Be³⁺ in a slab of width 1.2: a two-sided bound from Temple's inequality, and the terms that raise the lower bound

An electron moves at distance r from a nucleus of charge 4 fixed at the origin. A hard wall confines it to −0.6 ≤ z ≤ 0.6. E is the ground-state energy. In atomic units
  H = −∇²/2 + V, with V = −4/r.
The task is to bound E from both sides, without a basis set. Proved bounds are rounded outwards at each step, starting from unrounded values. The window and the final percentages come from the printed energies, and a number after “at most” is rounded up.

The configurations are |z| ≤ r with −0.6 ≤ z ≤ 0.6. The lowest state is unique and has no nodes, so it is a function of r and z that is even in z. With Δ = ∇²,
  |∇r|² = 1, |∇z|² = 1, ∇r·∇z = z/r, Δr = 2/r, Δz = 0.

Let E₁ be the next level among states of this form, or the start of their continuum if there is none. On these states (H − E)(H − E₁) ≥ 0, as no level lies between. For a trial state with mean ⟨H⟩ < E₁ and variance σ² = ⟨H²⟩ − ⟨H⟩², that gives
  ⟨H⟩ − σ²/(E₁ − ⟨H⟩) ≤ E ≤ ⟨H⟩ (Temple's inequality).
E₁ may be replaced by a proved lower bound that is still above ⟨H⟩, but not by a variational estimate, which is too high. So first bound E₁ from below.

Share the kinetic energy between K = −κ∇²/2 − 4/r and L = −η²∇²/2, with κ + η² = 1.
Take K first, without the wall. This is hydrogen-like, with levels −8/(κn²), and among all states with this angular momentum about the axis there is one with n = 1 below those with n = 2. So its two lowest levels are at least K₀ = −8/κ and K₁ = −2/κ.
Now take L. Motion along the walls is free, so the spectrum is continuous from its lowest point, and motion between them costs at least η²π²/2.88, where π² > 9.86. So its two lowest levels are at least L₀ = 3.423η² and L₁ = 3.423η².
By Weyl's inequality, E₁ is at least K₁ + L₀ and at least K₀ + L₁. Scan η from 0 to 0.95 in steps of 0.05. Some of the results, including the best, are:
  η | K₁ + L₀ | K₀ + L₁
  0 | −2.00 | −8.00
  0.3 | −1.89 | −8.49
  0.6 | −1.90 | −11.27
  0.9 | −7.76 | −39.34
  0.5 | −1.82 | −9.82
The best is η = 0.5, which proves E₁ ≥ −1.82.

Another way is to use 1/r ≤ 1/ρ, where ρ is the distance from the axis. The motions along and across the axis then separate. Across it, there is a two-dimensional hydrogen-like atom, with levels −8/n², and with this angular momentum the lowest two have n = 1/2 and 3/2, and are −32 and −32/9. Along it, the levels between the walls are at least j²π²/2.88, and as π² > 9.86, those with j = 1 and 3 are at least 3.423 and 30.81. Exciting one or the other gives at least −0.14 or −1.19, which proves E₁ ≥ −1.19.

The better of these is E₁ ≥ −1.19. Now take ψ = wP exp(−S), where w = 0.36 − z² vanishes on the wall. For any function g,
  H(g exp(−S)) = (Wg + ∇S·∇g − Δg/2) exp(−S), with W = V + ΔS/2 − |∇S|²/2.
The variance is the mean square of Hψ/ψ − ⟨H⟩, the deviation of the local energy. Each round shows how much of it lies in a few regions, but chooses its term by scanning a fixed list of 10 terms for P and 2 for S. A constant in a denominator is tried at two values, and the better is used. Terms are ranked by the lower bound that they give. The best term, one of the next four, the one with the lowest ⟨H⟩ and a few drawn at random are shortlisted and optimized more thoroughly, and the best of them is kept. A large variational calculation, which is no part of the proof, is done first to set the regions and the constants, to measure gains and to judge when to stop.
The tables below are only computed. Those of the shortlists use unrounded values, and leave out near-ties with the best. For each state that is kept, P is optimized again after S is rounded, and ⟨H⟩ and σ² are enclosed by quadrature with rigorous error bounds.

Start with S = 3.8r and P = 1.
Then ⟨H⟩ ≈ −7.077 and σ² ≤ 7.52. Temple's correction is at most 7.52/5.88 ≤ 1.28, which proves −8.36 ≤ E ≤ −7.07.

Round 1. Of four regions, which may overlap, those with the most variance are:
  region | probability | share of σ² | mean deviation there
  r > 0.59 | 10% | 27% | 0.4
  |z| < 0.016 | 8% | 6% | 1.2
  |z| > 0.32 | 6% | 65% | −6.8
With all the parameters optimized again for each shortlisted term:
  term | its coefficient | ⟨H⟩ | σ² | lower bound
  z² in P | 2.4 | −7.2696 | 1.09 | −7.448
  z²/r in P | 0.25 | −7.1572 | 5.77 | −8.124
  z² in S | −2.0 | −7.2741 | 0.510 | −7.358
  r³ in P | 1.4 | −6.6765 | 7.66 | −8.073
  rz² in P | 3.4 | −7.2117 | 2.49 | −7.625
Keep z² in S. Rounded, S = 4r − 2z² and P = 1.
Then ⟨H⟩ ≈ −7.27321 and σ² ≤ 0.520. Temple's correction is at most 0.520/6.08 ≤ 0.0856, which proves −7.3589 ≤ E ≤ −7.2732.

Round 2. Of four regions, which may overlap, those with the most variance are:
  region | probability | share of σ² | mean deviation there
  r < 0.12 | 8% | under 0.5% | −0.08
  r > 0.59 | 10% | 61% | 0.9
  |z| > 0.32 | 9% | 84% | within ±0.05
With all the parameters optimized again for each shortlisted term:
  term | its coefficient | ⟨H⟩ | σ² | lower bound
  1/(0.5 + r + z) + 1/(0.5 + r − z) in P | no gain (meaning under about 1% of what is left to gain)
  r in P | −0.67 | −7.2795 | 0.298 | −7.329
  1/(0.5 + r) in P | −0.044 | −7.2809 | 0.443 | −7.354
  rz² in P | −0.53 | −7.2786 | 0.384 | −7.342
Keep r in P, although 1/(0.5 + r) in P gives a lower ⟨H⟩. Rounded, S = 3.3r − 2.4z² and P = 1 − 0.68r.
Then ⟨H⟩ ≈ −7.27859 and σ² ≤ 0.307. Temple's correction is at most 0.307/6.08 ≤ 0.0505, which proves −7.3291 ≤ E ≤ −7.2785.
In one more round, the best term closes less than a fifth of the gap from the last table's best bound to the large calculation's E, so stop here.

The window is 0.051 wide. The large variational calculation gives E ≈ −7.2901 and E₁ ≤ 1.15 (computed). So 77% of the window lies below E, and a better bound on E₁ could cut Temple's correction by at most 28%.